Consistent marginals for the spin-(½, ½, 1, ½, ½) Heisenberg kagome strip

Each cell n ∈ ℤ has spins aₙ, bₙ, cₙ, dₙ and fₙ of lengths ½, ½, 1, ½ and ½ (ħ = 1), and

H = Σₙ [aₙ·cₙ + bₙ·cₙ + cₙ·dₙ + cₙ·fₙ + 0.5 (aₙ·dₙ + bₙ·fₙ) + 1.5 (dₙ·aₙ₊₁ + fₙ·bₙ₊₁)].

Bound the ground-state energy per cell, e, by requiring a cluster's density matrix to look translation invariant.

Gaps and percentages come from the printed, rounded numbers, unless stated otherwise.

On the consecutive sites a₁, b₁, c₁, d₁, f₁, a₂, b₂ (written a₁…b₂), sharing each term equally among its copies gives

K = a₁·c₁ + b₁·c₁ + c₁·d₁ + c₁·f₁ + (1/2) (a₁·d₁ + b₁·f₁) + (3/2) (d₁·a₂ + f₁·b₂),

whose translates add up to H. The lowest sectors of K begin at −4.532 for total spin 0 (9 multiplets), −3.897 for 1 (19) and −2.559 for 2 (15). So e ≥ −4.532 (bounds are verified and rounded outwards). Averaged over translations, the true state has the same reduced density matrix (marginal) on a₁b₁ and a₂b₂, and minimizing ⟨K⟩ under that condition raises the bound to −4.341. To see what matters, each row below requires one more operator to have the same mean on all its copies in the cluster. Each was picked for its gain and simplicity, from up to 13 tried at that step.

operator | copies' means in the previous optimal density matrix | e ≥ | part of the full gain so far
aₙ·bₙ | 0.25, 0.06 | −4.341 | 100%

The multipliers of these conditions add terms that cancel between translates. Rounded, they give the certificate

K′ = a₁·c₁ + b₁·c₁ + c₁·d₁ + c₁·f₁ + 0.5 a₁·d₁ + 0.5 b₁·f₁ + 1.5 d₁·a₂ + 1.5 f₁·b₂ + 1.45 a₁·b₁ − 1.45 a₂·b₂.

The lowest sectors of K′ begin at −4.343 for total spin 0, −4.323 for 1 and −2.536 for 2. So e ≥ −4.343. The last row's −4.341 uses the multipliers before rounding, in a separate certificate.

On a₁…c₂, equal shares give −4.0188, and equal marginals on a₁b₁c₁ and a₂b₂c₂ give −3.9940.

operator | copies' means in the previous optimal density matrix | e ≥ | part of the full gain so far | lost if only this row is dropped (from unrounded values)
aₙ·bₙ | 0.25, 0.16 | −3.9953 | 95% | 79%
{aₙ·cₙ, cₙ·bₙ} (anticommutator) | 0.622, 0.687 | −3.9949 | 96% | 5%
aₙ·cₙ | −0.667, −0.654 | −3.9948 | 97% | 3%
bₙ·cₙ | −0.678, −0.652 | −3.9940 | 100% | 3%

Rounded, the multipliers of these conditions give

K″ = 0.44 a₁·c₁ + 0.56 a₂·c₂ + 0.44 b₁·c₁ + 0.56 b₂·c₂ + c₁·d₁ + c₁·f₁ + 0.5 a₁·d₁ + 0.5 b₁·f₁ + 1.5 d₁·a₂ + 1.5 f₁·b₂ + 0.31 a₁·b₁ − 0.31 a₂·b₂ − 0.05 {a₁·c₁, c₁·b₁} + 0.05 {a₂·c₂, c₂·b₂}.

The lowest sectors of K″ begin at −3.993 for total spin 0, −3.9941004 for 1 and −3.351 for 2. So e ≥ −3.99411. The last row's −3.9940 uses the multipliers before rounding, in a separate certificate.

Matrix-product states of bond dimension χ give e ≤ −3.292 (χ = 2), −3.804 (χ = 4), −3.882 (χ = 8), −3.894 (χ = 16) and −3.895 (χ = 32). The best product state found has −2.500, so the correlation energy is about 1.395. The table's three lower bounds impose no condition, equal means for the terms of H, and equal marginals. The gap from the third to −3.895 is given relative to the correlation energy.

best cluster tried of each length | states | no condition | terms of H | marginals | gap | time
a₁…b₂ | 192 | −4.532 | −4.532 | −4.341 | 32% | 0.2 s
a₁…c₂ | 576 | −4.0188 | −4.015 | −3.9940 | 7.1% | 0.3 s
d₁…b₃ | 768 | −3.993 | −3.993 | −3.993 | 7.0% | 0.3 s
a₁…f₂ | 2304 | −4.433 | −4.014 | −3.993 | 7.0% | 1 s
a₁…a₃ | 4608 | −4.246 | −3.991 | −3.960 | 4.7% | 5 s

Hence −3.960 ≤ e ≤ −3.895. The lower bound comes from the marginals on a₁…a₃, by a separate certificate that is not printed. On a₁…a₃, operators outside H close 32% of the gap left at −3.991.

uncertified mean (a selection) | optimum on 7 spins | on 11 | trial state
aₙ·cₙ | −0.840 | −0.655 | −0.642
bₙ·cₙ | −0.840 | −0.653 | −0.642
cₙ·dₙ | −0.467 | −0.641 | −0.642
cₙ·fₙ | −0.467 | −0.656 | −0.642
aₙ·dₙ | 0.154 | 0.153 | 0.142
bₙ·fₙ | 0.154 | 0.159 | 0.142
dₙ·aₙ₊₁ | −0.627 | −0.508 | −0.490
fₙ·bₙ₊₁ | −0.627 | −0.499 | −0.490

The optimum has entropy 0.56 bits on a₁…b₂ but 1.87 on a₁b₁, a drop that no translation-invariant state can have. On a₁…a₃ the drop is 1.7 bits.

With coefficient g on O = dₙ·aₙ₊₁ + fₙ·bₙ₊₁, equal marginals within a₁…a₃ and freshly optimized trial states with χ ≤ 16 give:

g | e ≥ | e ≤ | product state | gap | ⟨O⟩ at the optimum | in the trial state
0.375 | −2.981 | −2.953 | −1.937 | 2.8% | −0.704 | −0.658
0.75 | −3.269 | −3.226 | −2.125 | 3.9% | −0.826 | −0.791
1.5 | −3.960 | −3.894 | −2.500 | 4.7% | −1.007 | −0.979
2.25 | −4.768 | −4.684 | −2.875 | 4.6% | −1.140 | −1.121
3 | −5.660 | −5.566 | −3.250 | 4.1% | −1.233 | −1.225